Lehmann's bounds on three ³Σu⁺ levels of He₄⁶⁺ (line with spacings R, 3R/2 and R, R = 1.25 bohr)

Two electrons move in the continuum around fixed nuclei: He(1), He(2), He(3) and He(4) lie on a line in that order, with spacings R, 3R/2 and R, where R = 1.25. In atomic units Ĥ = h₁ + h₂ + 1/r₁₂, with h = −∇²/2 − 2/r_He(1) − 2/r_He(2) − 2/r_He(3) − 2/r_He(4). Energies omit the nuclear repulsion, 2·4/1.25 + 4/1.875 + 2·4/3.125 + 4/4.375 ≈ 12.008. The point group is D∞h, of whose rotations about the z axis only multiples of 45° are used to sort the states. In the sector ³Σu⁺ (transforming like z), the levels are E₀ ≤ E₁ ≤ …, with each multiplet counted once. Enclose the lowest few together.

Energy bounds are rounded outwards (lower ones and ρ down, upper ones up), and certified gaps are rounded up. Heights above E₀ and their percentages come from the printed bounds.

The states of h below −2.04 are counted by the eigenvalues above 1 of its Birman–Schwinger kernel. Expanding that in 1540 Sturmians, with a bound on the rest, shows that eigenvalue number 16 is at most 0.985, so there are only 15: 4×σg + 3×σu + 2×πu + πg + δg. Gaussian orbitals |i⟩ approximate those, and 2×σg + 2×πu + 2×σu + πg more allow for correlation. Bounds on their residuals prove h ≥ Σ eᵢ|i⟩⟨i| − 2.04(1 − P), where P projects on all 25. These are the main ones used below, with their radius about the centre of charge, their mean inverse distance from each kind of centre (which shows where they sit) and their e:

orbital | √⟨r²⟩ | ⟨1/r_He(1)⟩ | ⟨1/r_He(2)⟩ | e
1σg | 1.41 | 0.68 | 1.19 | −5.531
1σu | 1.62 | 0.80 | 1.12 | −5.324
2σg | 2.00 | 1.02 | 0.73 | −4.308
2σu | 2.03 | 1.00 | 0.90 | −3.970
3σg | 2.1 | 0.43 | 0.71 | −2.709
4σg | 2.3 | 0.55 | 0.63 | −2.263
3σu | 2.7 | 0.47 | 0.46 | −2.251

Without repulsion a configuration has its bare energy, the sum of its e. A state with an electron outside P is only known to lie above −5.531 − 2.04 = −7.571, a ceiling on every bound from these orbitals. Bazley's projection restores part of the repulsion: by Cauchy–Schwarz, 1/r₁₂ is at least the operator that is (Q r₁₂ Q)⁻¹ on a set Q of configurations and 0 elsewhere, so that replacement lowers every level.

Alone in Q, a configuration is lifted by 1/⟨r₁₂⟩, which is less than its true ⟨1/r₁₂⟩, while the others stay at their bare energies. The lowest few are:

sector | configuration | bare | ⟨r₁₂⟩ | bare + 1/⟨r₁₂⟩ | ⟨1/r₁₂⟩
³Σu⁺ | 1σg 1σu | −5.531 − 5.324 = −10.855 | 2.646 | −10.48 | 0.422
³Σu⁺ | 1σu 2σg | −5.324 − 4.308 = −9.632 | 2.527 | −9.24 | 0.538
³Σu⁺ | 1σg 2σu | −5.531 − 3.970 = −9.501 | 2.244 | −9.06 | 0.565
³Σu⁺ | 2σg 2σu | −4.308 − 3.970 = −8.278 | 3.479 | −7.99 | 0.354
³Σu⁺ | 1σu 3σg | −5.324 − 2.709 = −8.033 | 2.459 | −7.63 | 0.482
³Σu⁺ | 1σg 3σu | −5.531 − 2.251 = −7.782 | 2.873 | −7.43 | 0.416
³Σu⁺ | 1σu 4σg | −5.324 − 2.263 = −7.587 | 2.516 | −7.19 | 0.523

That projection supplies a ρ ≤ Eₙ. Take the lowest n Ritz functions ψ of K correlated Gaussians, with upper bounds λ and residuals r = (Ĥ − λ)ψ. If their matrix of (Ĥ − x)(Ĥ − ρ) has k negative eigenvalues, then at least k levels lie between x and ρ, so Eₙ₋ₖ > x. That is Lehmann's bound. Even with half its kinetic energy, h is certified to stay above −8.9. So with T the electrons' kinetic energy and any s > 0, Ĥ + c ≥ (T + s)/2 for c = 17.8 + s/2. Dividing the product by Ĥ + c gives a weighted bound, in which (ρ + c)μ takes the place of ‖r‖² when x is near λ, for a certified μ ≥ 2⟨r|(T + s)⁻¹|r⟩. For comparison, "one by one" estimates the gap from applying that to single functions from the top down, each taking as its ρ the better of the result for the level above and Bazley's bound on it.

³Σu⁺ has 6·5 (σg⊗σu) + 4·2 (πu⊗πg) = 38 configurations. With Q made from the lowest orbitals:

orbitals | size of Q | E₀ ≥ | E₁ ≥ | E₂ ≥ | E₃ ≥
2 | 1 | −10.478 | −9.632 | −9.501 | −8.278
3 | 2 | −10.460 | −9.501 | −9.200 | −8.278
4 | 4 | −10.455 | −9.216 | −8.931 | −8.033
8 | 5 | −10.454 | −9.215 | −8.931 | −8.033
15 | 14 | −10.452 | −9.201 | −8.916 | −7.937
19 | 23 | −10.451 | −9.197 | −8.899 | −7.932
25 | 38 | −10.450 | −9.195 | −8.893 | −7.930

Take n = 3, ρ = −7.93, s = 5 and c = 20.3. In brackets is each Ritz value's gap to its weighted lower bound, with both rounded outwards:

K | λ₀ | λ₁ | λ₂ | seconds
12 | −10.386 (0.549) | −9.115 (1.655) | −8.755 (1.363) | 0.8
24 | −10.428 (0.143) | −9.165 (0.444) | −8.832 (0.614) | 1.8
48 | −10.439 (0.029) | −9.180 (0.065) | −8.860 (0.116) | 4.4
96 | −10.4419 (0.0034) | −9.1829 (0.0082) | −8.863 (0.018) | 14
192 | −10.44216 (0.00029) | −9.18325 (0.00086) | −8.8644 (0.0016) | 54
384 | −10.442186 (0.000031) | −9.183282 (0.000092) | −8.86446 (0.00019) | 190

At K = 384, the certified gaps compare with the estimates from the matrix's diagonal alone:

level | ‖r‖²/(ρ − λ) | unweighted gap | μ(ρ + c)/(ρ − λ) | weighted gap | one by one
E₀ | 0.200/2.512186 ≈ 0.080 | 0.081 | 6.14×10⁻⁶·12.37/2.512186 ≈ 3.0×10⁻⁵ | 0.000031 | 5.4×10⁻⁵
E₁ | 0.189/1.253282 ≈ 0.15 | 0.16 | 9.21×10⁻⁶·12.37/1.253282 ≈ 9.1×10⁻⁵ | 0.000092 | 0.00033
E₂ | 0.213/0.93446 ≈ 0.23 | 0.23 | 1.30×10⁻⁵·12.37/0.93446 ≈ 0.00017 | 0.00019 | 0.00017

level | leading configurations (uncertified) | best enclosure | height above E₀
E₀ | 1σg 1σu 98% | [−10.442217, −10.442186] | —
E₁ | 1σu 2σg 73%, 1σg 2σu 24% | [−9.183374, −9.183282] | [1.258812, 1.258935] (±0.0049%)
E₂ | 1σg 2σu 74%, 1σu 2σg 24% | [−8.86465, −8.86446] | [1.577536, 1.577757] (±0.0070%)